Density-matrix bounds for GaO as its bond stretches, (9e, 8o)

The bond length is set to r = 1.5, 1.71, 2.1, 2.5, 2.9, 3.4 and 4.3 Å. At each point H is the Coulomb Hamiltonian of 9 electrons in the 8 natural orbitals of a ²A₁ CASSCF/cc-pVDZ solution, with 15 inner orbitals (8 a₁, 1 a₂, 3 b₁, 3 b₂) kept full. The orbitals are instead those of ²B₁ at 2.1, 2.5, 2.9, 3.4 and 4.3 Å. This finite model is defined by its integrals in double precision, and its lower bounds say nothing about the continuum.

Orbitals at 1.71 Å (C2v labels; main atomic weights):
1 (a₁): O 2sσ
2 (a₁): σ; O 2p 50%, Ga 4s 49%
3 (b₁), 4 (b₂): π; O 2p 85%, Ga 4p 14%
5 (a₁): mixed σ; Ga 4s 36%, O 2p 35%
6 (b₁), 7 (b₂): π*; Ga 4p 62%, O 2p 13%, non-valence 25%
8 (a₁): σ*; Ga 4p 47%, O 2p 13%, non-valence 21%

E(r) is H's lowest doublet eigenvalue, in millihartree (mEh) from −1997.998 hartree. The correlation energy will mean its depth below Φ, the high-spin determinant of these orbitals with most weight in that state. How do the lower bounds hold up along this path, and what do they prove about its shape?

Energy bounds are rounded outwards (lower ones down, upper ones up). The gaps and percentages that follow come from the printed numbers.

⟨H⟩ is linear in the one- and two-electron density matrices (the moments), so its minimum under conditions that every state obeys is a lower bound, here certified in interval arithmetic. The minimizing moments are called the optimum. With annihilators a, occupations n = a†a and their total N, ⟨B†B⟩ ≥ 0 for any linear combination B of monomials aa (D), a†a† (Q) or a†a (G). For aaa (T1) or a†aa (T2), the three-electron terms cancel in ⟨B†B + BB†⟩ ≥ 0. With S_z = S = 1/2, the sum rules are ⟨X(N↑ − 5)⟩ = ⟨X(N↓ − 4)⟩ = ⟨XS₊⟩ = 0 for X = 1 or a†a.

Full CI gives the trial state Ψ, which is numerically exact, so the gaps below are the lower bounds' own slack.
r | state | natural occupations | weight of Φ | correlation energy | E ≤
1.5 Å | ²A₁ | 2.00 1.96 1.96 1.96 1.01 0.05 0.05 0.03 | 0.94 | 132 | −104.007
1.71 Å | ²A₁ | 2.00 1.95 1.95 1.95 1.01 0.05 0.05 0.04 | 0.92 | 144 | −143.719
2.1 Å | ²B₁ | 2.00 2.00 1.97 1.97 0.99 0.04 0.03 0.01 | 0.96 | 80.7 | −121.816
2.5 Å | ²B₁ | 2.00 2.00 1.97 1.95 0.99 0.05 0.03 0.01 | 0.95 | 84.6 | −79.839
2.9 Å | ²B₁ | 2.00 2.00 1.98 1.90 0.99 0.10 0.02 0.01 | 0.93 | 90.6 | −40.098
3.4 Å | ²B₁ | 2.00 2.00 1.99 1.59 1.00 0.41 0.01 0.01 | 0.73 | 131 | −13.240
4.3 Å | ²B₁ | 2.00 2.00 1.99 1.19 1.00 0.81 0.01 0.00 | 0.48 | 209 | −2.161
At 4.3 Å, Φ is a poor reference. It may lie well above the Hartree–Fock determinant, which would make the relative gaps there look smaller.

Lower bounds, with each gap as a share of the correlation energy:
r | DQ | DQG | DQG+T1 | DQG+T1+T2
1.5 Å | −899 (602%) | −112.79 (6.7%) | −109.21 (3.9%) | −104.586 (0.44%)
1.71 Å | −1052 (631%) | −156.15 (8.6%) | −150.69 (4.8%) | −144.526 (0.56%)
2.1 Å | −805 (847%) | −134.11 (15%) | −127.64 (7.2%) | −122.130 (0.39%)
2.5 Å | −735 (774%) | −91.17 (13%) | −85.03 (6.1%) | −80.184 (0.41%)
2.9 Å | −668 (693%) | −52.43 (14%) | −45.97 (6.5%) | −40.452 (0.39%)
3.4 Å | −638 (477%) | −26.29 (10%) | −20.77 (5.7%) | −13.645 (0.31%)
4.3 Å | −567 (270%) | −15.05 (6.2%) | −8.98 (3.3%) | −2.278 (0.056%)
mean seconds | 0.5 | 0.8 | 1.6 | 13

Next is the DQG optimum, uncertified. An eigenvalue is the least value of a condition's mean square over B with coefficients of norm 1 (– if above −10⁻⁵). At 2.1 Å, 2.5 Å, 2.9 Å, 3.4 Å and 4.3 Å another doublet is so close that the optimum may resemble a mixture of states.
r | DQG gap | largest difference from Ψ's occupations | T1 eigenvalue | T2 eigenvalue | gap closed by T1
1.5 Å | 8.783 | 0.012 | −0.0044 | −0.0073 | 41%
1.71 Å | 12.431 | 0.038 | −0.0077 | −0.011 | 44%
2.1 Å | 12.294 | 0.41 | −0.0076 | −0.015 | 53%
2.5 Å | 11.331 | 0.40 | −0.0079 | −0.015 | 54%
2.9 Å | 12.332 | 0.45 | −0.0071 | −0.014 | 52%
3.4 Å | 13.05 | 0.48 | −0.0082 | −0.0097 | 42%
4.3 Å | 12.889 | 0.33 | −0.0052 | −0.0064 | 47%

At 1.71 Å, Ψ has the leading weights |22221000⟩ 0.920, |22111110⟩ 0.012, |21221001⟩ 0.0088 (digits are occupations of that point's natural orbitals, in order). The DQG optimum violates T1, for example on orbitals 3 [π] and 6 [π*]. For B = a₆↓a₃↓a₃↑ (braces are anticommutators), {B†, B} = n₃↑n₃↓n₆↓ + (1−n₃↑)(1−n₃↓)(1−n₆↓) = 1 − n₃↑ − n₃↓ − n₆↓ + n₃↑n₃↓ + n₃↑n₆↓ + n₃↓n₆↓ has the mean 0.001 in Ψ, but −0.003 in that optimum. Alone, this inequality gives E ≥ −156.09, closing 0.5% of the gap.

That optimum also violates T2, for example on orbitals 3 [π] and 6, 7 [π*]. For B = a†₇↑a₆↓a₃↓, {B†, B} = n₃↓n₆↓(1−n₇↑) + (1−n₃↓)(1−n₆↓)n₇↑ = n₇↑ + n₃↓n₆↓ − n₃↓n₇↑ − n₆↓n₇↑ has the mean 0.001 in Ψ, but −0.004 in that optimum. Alone, this inequality gives E ≥ −156.13, closing 0.2% of the gap.

At 3.4 Å, where the DQG gap is largest in mEh, Ψ has the leading weights |22221000⟩ 0.733, |22201200⟩ 0.147, |22211100⟩ 0.106. The DQG optimum violates T1, for example on orbitals 2 [σ*], 4 [σ] and 6 [σ*]. Take B₁ = a₄↓a₄↑a₂↓, B₂ = a₆↓a₆↑a₂↓ and B₃ = a₆↑a₄↓a₂↓.
rounded mean of | Ψ | DQG
{B₁†, B₁} = n₂↓n₄↑n₄↓ + (1−n₂↓)(1−n₄↑)(1−n₄↓) = 1 − n₂↓ − n₄↑ − n₄↓ + n₂↓n₄↑ + n₂↓n₄↓ + n₄↑n₄↓ | 0.7386 | 0.7324
{B₂†, B₂} = n₂↓n₆↑n₆↓ + (1−n₂↓)(1−n₆↑)(1−n₆↓) | 0.1495 | 0.1386
{B₃†, B₃} = n₂↓n₄↓n₆↑ + (1−n₂↓)(1−n₄↓)(1−n₆↑) | 0.0190 | 0.0230
{B₁†, B₂} = [n₂↓ + (1−n₂↓)]a†₄↑a†₄↓a₆↓a₆↑ = a†₄↑a†₄↓a₆↓a₆↑ | −0.3314 | −0.3180
{B₁†, B₃} = −[n₂↓n₄↓ − (1−n₂↓)(1−n₄↓)]a†₄↑a₆↑ = (1 − n₂↓ − n₄↓)a†₄↑a₆↑ | 0.1131 | 0.1224
{B₂†, B₃} = −[n₂↓n₆↑ − (1−n₂↓)(1−n₆↑)]a†₆↓a₄↓ = (1 − n₂↓ − n₆↑)a†₆↓a₄↓ | −0.0499 | −0.0456
For B = 2B₁ + 3B₂ − 3B₃, the last column gives ⟨B†B + BB†⟩ = 4×0.7324 + 9×0.1386 + 9×0.0230 − 12×0.3180 − 12×0.1224 + 18×0.0456 = −0.0800, against 0.0351 in Ψ. Alone, this 3×3 block gives E ≥ −25.97, closing 2.5% of the gap.

That optimum also violates T2, for example on orbitals 3 [O 2pπ] and 7, 8 [outer O pπ]. For B = a†₈↑a₇↑a₃↑, {B†, B} = n₃↑n₇↑(1−n₈↑) + (1−n₃↑)(1−n₇↑)n₈↑ = n₈↑ + n₃↑n₇↑ − n₃↑n₈↑ − n₇↑n₈↑ has the mean 0.001 in Ψ, but −0.003 in that optimum. Alone, this inequality gives E ≥ −26.00, closing 2.2% of the gap.

At 4.3 Å, Ψ has the leading weights |22221000⟩ 0.478, |22201200⟩ 0.287, |22211100⟩ 0.227. The DQG optimum violates T2, for example on orbitals 3 [O 2pπ] and 7, 8 [outer O pπ]. For B = a†₈↑a₇↑a₃↑, {B†, B} = n₃↑n₇↑(1−n₈↑) + (1−n₃↑)(1−n₇↑)n₈↑ = n₈↑ + n₃↑n₇↑ − n₃↑n₈↑ − n₇↑n₈↑ has the rounded mean 0.000 in Ψ, but −0.003 in that optimum. Alone, this inequality, the better of two tried, gives E ≥ −14.45, closing 4.7% of the gap.

One point's lower bound and another's upper bound enclose E(4.3 Å) − E(1.71 Å), which the trial energies put at 141.558.
conditions | at least | at most | width over that
DQG | −15.05 − (−143.719) = 128.669 | −2.161 − (−156.15) = 153.989 | 18%
DQG+T1 | −8.98 − (−143.719) = 134.739 | −2.161 − (−150.69) = 148.529 | 9.7%
DQG+T1+T2 | −2.278 − (−143.719) = 141.441 | −2.161 − (−144.526) = 142.365 | 0.65%
DQG proves that 1.71 Å is the lowest of these points in this orbital space, whereas DQ cannot rule out 1.5 Å, 2.1 Å, 2.5 Å, 2.9 Å, 3.4 Å or 4.3 Å.